A sum of squares for the XY model on a ring of seven sites

Each site has a spin ½ with Pauli matrices X, Y, Z, and a string is a product of these. Enclose the lowest eigenvalue E₀ of
  H = −3X₁X₂ − 3X₁X₇ − 3X₂X₃ − 3X₃X₄ − 3X₄X₅ − 3X₅X₆ − 3X₆X₇ − 2Y₁Y₂ − 2Y₁Y₇ − 2Y₂Y₃ − 2Y₃Y₄ − 2Y₄Y₅ − 2Y₅Y₆ − 2Y₆Y₇

Bounds are rounded outwards (lower ones down, upper ones up). Unless stated otherwise, percentages come from the rounded numbers as printed.

Giving each term its own lowest eigenvalue, E₀ ≥ −35. The aim is to write the energy as a constant plus squares A†A, whose means cannot be negative. H is unchanged by the site permutations (1 2 3 4 5 6 7) and (1 2)(3 7)(4 6). Average the ground state over the group that these generate, and write ≃ between operators that then have equal means. Then H ≃ −21X₁X₂ − 14Y₁Y₂. In A†A, two strings with real coefficients leave a cross term only if they commute, and a relative factor i reverses that. Take
  A₁ = X₆X₇ + 2Y₁Y₇ − 3Y₂Y₃ − 3iY₂Z₃X₄ − iY₅Z₆X₇ + 2iY₁X₆Z₇
    A₁†A₁ = 28 − 6Y₂Y₃X₆X₇ − 2Y₅Y₆ + 4Y₁Y₇ − 12Y₁Y₂Y₃Y₇ − 4Y₁Y₅Z₆Z₇ − 8X₆X₇ − 18X₃X₄ + 6Y₂Z₃X₄Y₅Z₆X₇ − 12Y₁Y₂Z₃X₄X₆Z₇ − 4Y₁Y₅Y₆Y₇ ≃ 28 − 6Y₁Y₂X₄X₅ + 2Y₁Y₂ − 16Y₁Y₂Y₃Y₄ − 4Y₁Z₂Z₃Y₄ − 26X₁X₂ + 6Y₁Z₂X₃Y₄Z₅X₆ − 12X₁Z₂Y₃Y₄Z₅X₆
  A₂ = 13 − 11X₁X₂ − X₃X₄ − 3Y₁Y₇ − 4Y₂Y₃ − iY₃Z₄X₅ + 3iX₄Z₅Y₆ − 3iY₅Z₆X₇ + 2iZ₁X₂Y₇
    A₂†A₂ = 339 − 274X₁X₂ − 26X₃X₄ − 122Y₁Y₇ − 104Y₂Y₃ + 22X₁X₂X₃X₄ + 6Y₁X₃X₄Y₇ + 24Y₁Y₂Y₃Y₇ + 18Y₁Y₅Z₆Z₇ − 16Z₁Z₂Y₃Y₇ − 6Y₃Y₄Y₅Y₆ − 4Z₁X₂Y₃Z₄X₅Y₇ − 18X₄X₅X₆X₇ + 12Z₁X₂X₄Z₅Y₆Y₇ ≃ 339 − 300X₁X₂ − 226Y₁Y₂ + 4X₁X₂X₃X₄ + 6Y₁Y₂X₄X₅ + 18Y₁Y₂Y₃Y₄ + 2Y₁Z₂Z₃Y₄ − 4Y₁Z₂X₃Y₄Z₅X₆ + 12X₁Z₂Y₃Y₄Z₅X₆
Let W = A₁†A₁ + A₂†A₂, and compare it with the energy term by term:
operator | coefficient in W | in 16H
X₁X₂ | −26 − 300 = −326 | −336
Y₁Y₂ | 2 − 226 = −224 | −224
Y₁Y₂X₄X₅ | −6 + 6 = 0 | 0
Y₁Y₂Y₃Y₄ | −16 + 18 = 2 | 0
Y₁Z₂Z₃Y₄ | −4 + 2 = −2 | 0
Y₁Z₂X₃Y₄Z₅X₆ | 6 − 4 = 2 | 0
X₁Z₂Y₃Y₄Z₅X₆ | −12 + 12 = 0 | 0
X₁X₂X₃X₄ | 4 | 0
1 | 28 + 339 = 367 | 0
So 16H ≃ W − 367 − 10X₁X₂ − 2Y₁Y₂Y₃Y₄ + 2Y₁Z₂Z₃Y₄ − 2Y₁Z₂X₃Y₄Z₅X₆ − 4X₁X₂X₃X₄. As ⟨W⟩ ≥ 0 and no string's mean exceeds 1 in size, E₀ ≥ (−367 − 10 − 2 − 2 − 2 − 4)/16 = −387/16 = −24.1875.

For an upper bound, take these blocks side by side (unnormalized, with Z = 1 on ↑):
  2|↑↑↑⟩ + 4|↑↑↓⟩ + 3|↑↓↑⟩ + 3|↑↓↓⟩ + 3|↓↑↑⟩ + 3|↓↑↓⟩ + 4|↓↓↑⟩ + 2|↓↓↓⟩ on sites 1, 6 and 7, with ⟨X₁⟩ = ⟨X₆⟩ = ⟨X₁X₇⟩ = ⟨X₆X₇⟩ = 18/19, ⟨Y₁⟩ = ⟨Y₆⟩ = 0, ⟨Y₁Y₇⟩ = ⟨Y₆Y₇⟩ = 6/19
  2|↑↑⟩ + 3|↑↓⟩ + 3|↓↑⟩ + 2|↓↓⟩ on sites 2 and 3, with ⟨X₂⟩ = ⟨X₃⟩ = 12/13, ⟨Y₂⟩ = ⟨Y₃⟩ = 0, ⟨X₂X₃⟩ = 1, ⟨Y₂Y₃⟩ = 5/13
  2|↑↑⟩ + 3|↑↓⟩ + 3|↓↑⟩ + 2|↓↓⟩ on sites 4 and 5, with ⟨X₄⟩ = ⟨X₅⟩ = 12/13, ⟨Y₄⟩ = ⟨Y₅⟩ = 0, ⟨X₄X₅⟩ = 1, ⟨Y₄Y₅⟩ = 5/13
A term's mean is the product of its parts' means in the blocks. This gives ⟨H⟩ = −3·(18/19)·(12/13) − 3·(18/19) − 3 − 3·(12/13)·(12/13) − 3 − 3·(12/13)·(18/19) − 3·(18/19) − 2·(6/19) − 2·(5/13) − 2·(5/13) − 2·(6/19) ≤ −22.2890.

Hence −24.1875 ≤ E₀ ≤ −22.2890, a gap of 8.5% of the trial energy's depth below the spectrum's mean (at 0). Numerically (uncertified) E₀ ≈ −23.4380, so the upper bound has 61% of the slack. Of the unrounded lower bound's slack in the ground state, in shares rounded to add up, the squares in turn hold 15%, 24%, and the leftover terms 61%.